Certified correlations of the spin-(½, ½, 1) Heisenberg distorted diamond chain

Each cell n ∈ ℤ has spins aₙ, bₙ and cₙ of lengths ½, ½ and 1 (ħ = 1), and

H = Σₙ [aₙ·bₙ + cₙ·aₙ₊₁ + 0.5 bₙ·cₙ + 0.75 (aₙ·cₙ + bₙ·aₙ₊₁)].

Bound the mean of O = bₙ·cₙ, averaged over n, in every ground state, and then other correlations.

Bounds, including those on probabilities, are rounded outwards (lower ones down, upper ones up). Widths and probabilities come from the printed bounds.

The spectrum of O runs from −1 to 0.5. A matrix-product state of bond dimension χ = 32 has energy at most U = −1.4853 per cell. A ground state of H is a trial state for H + tΣₙO, so if that operator's energy is at least L(t), then t⟨O⟩ ≥ L(t) − U.

For t = 0.25, that operator is the sum of the translates of

K = a₂·b₂ + c₁·a₂ + 0.3125 b₁·c₁ + 0.4375 b₂·c₂ + 0.75 a₂·c₂ + 0.75 b₁·a₂.

The sectors of K begin at −1.672 for total spin ½, −1.589 for 3/2, −1.388 for 5/2 and 1.6875 for 7/2. So ⟨O⟩ ≥ (−1.672 + 1.4853)/0.25 ≥ −0.747.

Averaged over translations, any state's density matrix on the consecutive sites a₁, b₁, c₁, a₂, b₂, c₂, a₃, b₃, c₃ (written a₁…c₃) has equal marginals on its first and last six spins. Minimizing the energy over all such matrices, at round values of t picked with hindsight from the optimization below, gives:

t | L(t) | ⟨O⟩
−5 | −3.980 | ≤ 0.499
−2 | −2.482 | ≤ 0.499
−1 | −1.984 | ≤ 0.499
0.02 | −1.47881 | ≥ 0.324
0.05 | −1.4641 | ≥ 0.424
0.1 | −1.4765 | ≥ 0.088

With t optimized for each side, and shown rounded, the interval closes as follows. Each row rests on separate certificates, which are not printed. At infinite t, H drops out, which leaves a bound on O alone, such as an end of its spectrum. Widths are fractions of the operator's spectral range.

best cluster tried of each length, by L(0) | L(0) | best t (lower, upper) | ⟨O⟩ | width | time
a₁…a₂ | −1.968 | 0.453, −∞ | −0.864 to 0.5 | 91% | 0.2 s
b₁…c₂ | −1.512 | 0.0576, −∞ | 0.034 to 0.5 | 31% | 0.09 s
b₁…a₃ | −1.512 | 0.058, −∞ | 0.036 to 0.5 | 31% | 0.2 s
c₁…c₃ | −1.501 | 0.06485, −∞ | 0.153 to 0.5 | 23% | 0.3 s
b₁…c₃ | −1.497 | 0.0662, −∞ | 0.313 to 0.5 | 12% | 0.6 s
a₁…c₃ | −1.4887 | 0.0623, −1.8 | 0.438 to 0.499 | 4.1% | 1 s

Without any U, a₁…c₃ allows −1 to 0.5; with U = −1.062 (χ = 1), −1 to 0.5; with U = −1.45 (χ = 2), −0.126 to 0.5.

The same method bounds other means. The last two columns, from the density matrix that gives L(0) and from the trial state, are uncertified.

operator | spectral range | proved on a₁…c₃ | width | at L(0) | trial state
aₙ·bₙ | 1 | −0.403 to −0.327 | 7.6% | −0.365 | −0.366
cₙ·aₙ₊₁ | 1.5 | −0.761 to −0.673 | 5.9% | −0.718 | −0.719
bₙ·cₙ | 1.5 | 0.438 to 0.499 | 4.1% | 0.492 | 0.492
aₙ·cₙ | 1.5 | −0.631 to −0.531 | 6.7% | −0.582 | −0.578
bₙ·aₙ₊₁ | 1 | −0.323 to −0.248 | 7.5% | −0.286 | −0.283
cₙ·bₙ₊₁ | 1.5 | 0.447 to 0.492 | 3.0% | 0.483 | 0.479
aₙ·aₙ₊₁ | 1 | 0.181 to 0.214 | 3.3% | 0.199 | 0.190
bₙ·bₙ₊₁ | 1 | 0.159 to 0.241 | 8.2% | 0.231 | 0.228
cₙ·cₙ₊₁ | 3 | 0.869 to 0.955 | 2.9% | 0.929 | 0.916

These averages over n have consequences. The spins aₙ and bₙ are entangled for at least some n, as −0.327 < −0.25, the limit for separable states, and form a singlet with mean probability 57.7 to 65.3%. The spins cₙ and aₙ₊₁ are entangled for at least some n, as −0.673 < −0.5. The term 0.5 bₙ·cₙ has a positive mean energy, at least 0.219. The spins aₙ and cₙ are entangled for at least some n, as −0.531 < −0.5.